Ten pairs in 20 uncorrelated levels, with constant pairing

A grain has 20 twofold levels at ε₁, …, ε₂₀ = 0, 1, 1.2, 1.3, 2.8, 3.2, 3.4, 3.5, 5.3, 5.5, 5.6, 7, 9.4, 10.6, 12.2, 12.3, 15.6, 15.6, 17.6, 19. With b_i† creating a pair in level i and n_i = b_i†b_i = 0 or 1, H = Σ 2ε_i n_i − Σ G_ij b_i†b_j, where G_ij = 0.8 for all i and j. Bound the lowest energy E of 20 electrons that are all paired (184,756 states).

Bounds are rounded outwards (lower ones down, upper ones up). Gaps come from the printed numbers.

The best single filling of ten levels gives E ≤ 54.4 − 8 = 46.4. Second-order perturbation theory lowers that by 0.8²/0.2 + 0.8²/0.6 + 0.8²/3 + 0.8²/3.4 + … (100 terms) ≈ 8.606, to 37.794, which the bounds below show to be over E. ⟨H⟩ is linear in the positive matrix P_ij = ⟨b_i†b_j⟩ of trace 10, and a single pair's energies are ≥ −6.64, 0.54, 2.15, 2.50, …, so E ≥ 10·(−6.64) = −66.40. Yang's cap of 10·11/20 = 11/2 on P's eigenvalues gives E ≥ (11/2)·(−6.64) + (9/2)·0.54 ≥ −34.09.

Projected BCS gives E ≤ 24.468 and diagonalization gives E ≤ 24.362, a gain of 22.038 on the single filling, and gaps are shares of that. Minimizing ⟨H⟩ under more and more conditions that every state obeys (⪰ 0 marks a Gram matrix) gives lower bounds:
(1) P ⪰ 0, ⟨n_i⟩ ≤ 1 and Σ⟨n_i⟩ = 10 (210 moments, 80 ms): E ≥ −62.103, gap 392%. This optimum has |P(1,2)| = 1.00, above √((1 − ⟨n₁⟩)(1 − ⟨n₂⟩)) = √((1 − 1.00)(1 − 1.00)), which (2) forbids.
(2) Holes, ⟨b_i b_j†⟩ ⪰ 0 (210 moments, 90 ms): E ≥ −9.016, gap 151%.
(3) Positive density matrices for all 190 sets of two levels (400 moments, 0.5 s): E ≥ −9.016, no gain to these digits.
(4) ⟨n_i n_j⟩ ⪰ 0 and Σ_j ⟨n_i n_j⟩ = 10⟨n_i⟩ (400 moments, 0.5 s): E ≥ 23.831, gap 2.4%.
(5) The 40 matrices ⟨m b_i†b_j + (1 − m) b_j b_i†⟩ ⪰ 0, with m = n_k or 1 − n_k and i, j ≠ k (400 moments, 0.7 s): E ≥ 23.831, no gain to these digits.
At (5), dropping (2) gives 23.804, (3) gives −6.728 and (4) gives 10.635.

Some of the moments at some of these optima (uncertified), beside the trial states':
optimum | (1) | (2) | (4) | projected BCS | diagonalization
⟨n₁⟩ | 1.00 | 0.67 | 0.88 | 0.88 | 0.88
⟨n₇⟩ | 0.82 | 0.50 | 0.76 | 0.76 | 0.76
⟨n₈⟩ | 0.79 | 0.50 | 0.76 | 0.75 | 0.75
⟨n₉⟩ | 0.46 | 0.50 | 0.63 | 0.63 | 0.63
⟨n₁₀⟩ | 0.44 | 0.50 | 0.61 | 0.62 | 0.62
⟨n₁₁⟩ | 0.42 | 0.50 | 0.60 | 0.61 | 0.61
⟨n₁₂⟩ | 0.31 | 0.50 | 0.47 | 0.49 | 0.48
⟨n₁₃⟩ | 0.19 | 0.50 | 0.29 | 0.30 | 0.29
⟨n₁₄⟩ | 0.16 | 0.50 | 0.23 | 0.23 | 0.23
⟨n₂₀⟩ | 0.06 | 0.27 | 0.06 | 0.06 | 0.06
P(10,1) | 0.66 | 0.41 | 0.16 | 0.17 | 0.17
P(10,9) | 0.45 | 0.50 | 0.28 | 0.25 | 0.25
P(10,11) | 0.43 | 0.50 | 0.29 | 0.26 | 0.26
P(10,12) | 0.37 | 0.50 | 0.29 | 0.26 | 0.27
P(10,20) | 0.16 | 0.37 | 0.12 | 0.12 | 0.12
P's top eigenvalue | 10.00 | 9.30 | 3.75 | 3.75 | 3.74

So E is 23.831 to 24.362, with the lower bound from step (4), whose own certificate isn't printed. Other sectors are bounded by separate runs of step (5) and of the trial states. With levels 10 and 11 blocked by single electrons (energy 5.5 + 5.6) and nine pairs in the rest, the total is 35.958 to 36.519. Breaking that pair changes the energy by 11.596 to 12.688, against 0.1 without interaction. With levels 9 and 11 blocked by single electrons (energy 5.3 + 5.6) and nine pairs in the rest, the total is 36.030 to 36.594. Breaking that pair changes the energy by 11.668 to 12.763, against 0.3 without interaction.